Choosing among the T1 and T2′ conditions: chloramine, in 6-31G*

Chloramine (ClH₂N, SMILES NCl). Its nuclei are fixed at these points, in Å:
N 1.114 0.127 0
Cl −0.629 −0.008 0
H3 1.444 −0.372 0.823
H4 1.444 −0.372 −0.823
We keep 14 electrons in 30 localized RHF/6-31G* orbitals, and freeze 12 core electrons. Filled in Hartree–Fock: 1 = sp(N), 2 = σ(N–Cl), 3 = σ(N–H3), 4 = σ(N–H4), 5 = s(Cl), 6 = pz(Cl), 7 = p(Cl). Empty: 8 = σ*(N–Cl), 9 = σ*(N–H3), 10 = σ*(N–H4). Outer (empty, and beyond the valence shells): 11–19 = s, px, py, pz, dxy, dyz, dz², dxz, dx²−y² on N; 20–28 = s, px, py, pz, dxy, dyz, dz², dxz, dx²−y² on Cl; 29 = s on H3; 30 = s on H4.

H is the Hamiltonian in these orbitals, defined by its integrals rounded to doubles, and E₀ is its lowest singlet energy, in this finite basis and not the continuum. Energies are in millihartree, measured from the Hartree–Fock energy, rounded to −515.03865 hartree. Hartree–Fock means the solution that our iterations reach, which need not be the lowest. Bounds are proved, rounding errors included, and other numbers are only computed. The bounds are rounded outwards, and the windows between them come from the printed numbers. A solve can stop short of its optimum, usually by under 0.1 millihartree, so two solves of the same program can differ slightly.

A lower bound L comes from a semidefinite program that writes H − L as a sum of squares, plus terms that vanish at this electron number and spin. The P, Q and G conditions supply the squares O†O in which O is a sum of terms a_p a_q (P), of terms a†_p a†_q (Q), or of terms a†_p a_q and a constant (G). The T2′ condition supplies (C + u)†(C + u) + (C + v)(C + v)†, whose three-body parts cancel. Here C is a sum of cubic terms a†_p a_q a_r, and u and v are sums of single annihilators. The T1 condition supplies C†C + CC† with C a sum of terms a_p a_q a_r. For a singlet, T1 and T2′ each split by the spin of C, into a doublet and a quartet part. The quartet part of T2′ has no u or v, so it is plain T2. The dual program minimizes the energy over one- and two-electron density matrices that give the vanishing terms a zero mean and no allowed square a negative one. No real state need have these relaxed density matrices. A square's mean is a quadratic form in its coefficients, so each condition says that this form's matrix has no negative eigenvalue. To write it, we normal-order the terms with respect to Hartree–Fock, and count distinct products of spin-orbital operators as orthonormal.

An upper bound comes from a trial state, for which we try two or more choices of orbitals and starting point, suggested by a rough solve with the whole T2′ doublet, and keep the most promising. Apart from the bound, we compute the state's second-order perturbation correction, from a random sample of its terms if there are too many to sum.

A selected-CI trial state of about 500,000 determinants in localized orbitals gives E₀ ≤ −320.0, and second-order perturbation theory would lower its energy by 6.1. P and G alone give E₀ ≥ −437.9, so the window between the bounds is 117.9 wide.

P, Q, G and the whole T2′ doublet give E₀ ≥ −328.7, a window of 8.7. All of T1 and the T2 quartet add less than 0.1 to that.

In full, the cubic conditions have 8990 rows (T1 doublet), 4060 rows (T1 quartet), 27000 rows (T2′ doublet) and 13050 rows (T2 quartet), one for each independent cubic term. We now start again without them, and add only some at a time, chosen by where their three orbital indices lie. Each round tries several additions, and keeps the one that gains most per new row. We stop after nine rounds, or sooner if we have fewer than four additions to try, or if what is left to gain is under 3% of the rise from our first bound to the whole T2′ doublet's. The sets of orbitals are these.
set | what it holds | orbitals
occupied | the filled orbitals | 1–7
Cl | the orbitals that involve Cl | 2, 5–8, 20–28
empty | the empty orbitals | 8–30
correlated | the orbitals whose occupation changes most in the trial state | 1–4, 6–8

Before trying a change, we find the lowest and the fifth-lowest eigenvalue of the enlarged matrix at the present relaxed density matrices, in thousandths. A negative eigenvalue is a violation, and any above −0.05 is shown as 0.

For each cubic condition we consider all its rows, those with a repeated index, and those with at least one, two or three indices in each set. A round's candidates are the ones that would add at least 20 rows and at least 25% to our cubic rows, with only one of each size for each condition. If there are more than nine, we make a quick estimate of the lowest eigenvalue with each, and try the six with the lowest ratio of that to √(new rows), and three others at random. We also try Q in every round until we add it.

Round 1. We try Q and 9 of the 43 candidates.
addition | new rows | lowest eigenvalue | fifth
(a) Q, in full | 900 | −69.7 | −7.4
(b) T1 doublet, at least two indices in the correlated set | 1239 | −53.2 | −52.3
(c) T1 doublet, all three indices in the Cl set | 910 | −48.3 | −46.5
(d) T1 doublet, a repeated index | 870 | −60.4 | −59.8
(e) T1 quartet, at least two indices in the Cl set | 1820 | −10.9 | −9.0
(f) T2′ doublet, all three indices in the correlated set | 343 | −58.0 | −51.0
(g) T2′ doublet, at least one index in the correlated set | 14833 | −86.0 | −72.5
(h) T2′ doublet, a repeated index | 2640 | −71.7 | −61.9
(i) T2 quartet, all three indices in the correlated set | 147 | −16.7 | −10.6
(j) T2 quartet, at least two indices in the Cl set | 5866 | −21.2 | −13.7
Gains (here and below, from the unrounded bounds), largest first: (g) 94.2, (j) 19.4, (h) 16.9, (a) 12.2, (c) 8.9, (d) 7.0, (b) 5.5, (f) 2.6, (e) 2.3, (i) 1.2.
We add (a), which gives E₀ ≥ −425.7, a window of 105.7.

Round 2, with 900 rows of Q. We try 9 of the 43 candidates.
addition | new rows | lowest eigenvalue | fifth
(a) T1 doublet, in full | 8990 | −9.4 | −6.9
(b) T1 quartet, at least one index in the Cl set | 3500 | −4.5 | −3.6
(c) T2′ doublet, at least two indices in the correlated set | 3724 | −13.0 | −10.8
(d) T2′ doublet, at least one index in the correlated set | 14833 | −32.7 | −22.1
(e) T2′ doublet, all three indices in the Cl set | 2744 | −21.2 | −9.5
(f) T2′ doublet, at least two indices in the Cl set | 12152 | −25.7 | −11.9
(g) T2′ doublet, a repeated index | 2640 | −10.9 | −5.4
(h) T2 quartet, all three indices in the correlated set | 147 | −2.9 | −0.5
(i) T2 quartet, at least one index in the Cl set | 11130 | −9.6 | −6.3
Gains, largest first: (d) 83.7, (f) 44.2, (c) 38.5, (e) 25.6, (i) 22.0, (a) 14.8, (g) 9.4, (b) 1.2, (h) 0.17.
We add (c), which gives E₀ ≥ −387.2, a window of 67.2.

Round 3, with 900 rows of Q and 3724 rows of T2′ doublet. We try 9 of the 34 candidates.
addition | new rows | lowest eigenvalue | fifth
(a) T1 doublet, in full | 8990 | −4.9 | −3.0
(b) T1 quartet, at least one index in the correlated set | 2289 | −2.4 | −1.0
(c) T2′ doublet, at least one index in the occupied set | 11176 | −22.1 | −9.0
(d) T2′ doublet, all three indices in the Cl set | 2200 | −16.7 | −8.3
(e) T2′ doublet, at least two indices in the Cl set | 10120 | −20.4 | −10.0
(f) T2′ doublet, at least one index in the Cl set | 19558 | −21.8 | −10.7
(g) T2′ doublet, at least one index in the correlated set | 11109 | −16.0 | −7.9
(h) T2′ doublet, a repeated index | 2024 | −7.7 | −3.9
(i) T2 quartet, all three indices in the Cl set | 1274 | −3.4 | −2.6
Gains, largest first: (c) 55.2, (f) 46.4, (g) 45.2, (e) 40.6, (d) 33.0, (h) 20.1, (a) 5.2, (i) 4.5, (b) 0.26.
We add (d), which gives E₀ ≥ −354.2, a window of 34.2.

Round 4, with 900 rows of Q and 5924 rows of T2′ doublet. We try 9 of the 31 candidates.
addition | new rows | lowest eigenvalue | fifth
(a) T1 doublet, in full | 8990 | −1.5 | −1.1
(b) T1 quartet, in full | 4060 | −0.9 | −0.7
(c) T2′ doublet, at least one index in the occupied set | 9948 | −7.7 | −4.1
(d) T2′ doublet, at least two indices in the Cl set | 7920 | −2.9 | −1.3
(e) T2′ doublet, at least two indices in the empty set | 20398 | −8.6 | −4.8
(f) T2′ doublet, at least one index in the empty set | 21067 | −8.6 | −4.8
(g) T2′ doublet, at least one index in the correlated set | 9909 | −7.4 | −3.8
(h) T2′ doublet, a repeated index | 1624 | −3.2 | −1.5
(i) T2′ doublet, in full | 21076 | −8.7 | −4.8
Gains, largest first: (f) 25.4, (i) 25.4, (e) 24.2, (g) 23.6, (c) 23.5, (d) 7.6, (h) 6.7, (a) 1.1, (b) 0.11.
We add (h), which gives E₀ ≥ −347.4, a window of 27.4.

Round 5, with 900 rows of Q and 7548 rows of T2′ doublet. We try 9 of the 25 candidates.
addition | new rows | lowest eigenvalue | fifth
(a) T1 doublet, at least two indices in the empty set | 7751 | 0 | 0
(b) T1 quartet, in full | 4060 | −0.3 | 0
(c) T2′ doublet, at least one index in the correlated set | 9546 | −4.6 | −2.3
(d) T2′ doublet, at least two indices in the Cl set | 7440 | −2.3 | −0.9
(e) T2′ doublet, at least one index in the Cl set | 16332 | −3.6 | −1.8
(f) T2′ doublet, all three indices in the empty set | 9906 | −1.6 | −1.0
(g) T2′ doublet, at least two indices in the empty set | 18822 | −5.6 | −3.2
(h) T2′ doublet, in full | 19452 | −5.6 | −3.2
(i) T2 quartet, at least one index in the empty set | 12903 | −0.7 | −0.2
Gains, largest first: (h) 18.7, (c) 17.6, (g) 17.5, (e) 10.6, (d) 5.9, (f) 5.4, (i) 0.04, (b) 0.02, (a) 0.00.
We add (c), which gives E₀ ≥ −329.9, a window of 9.9.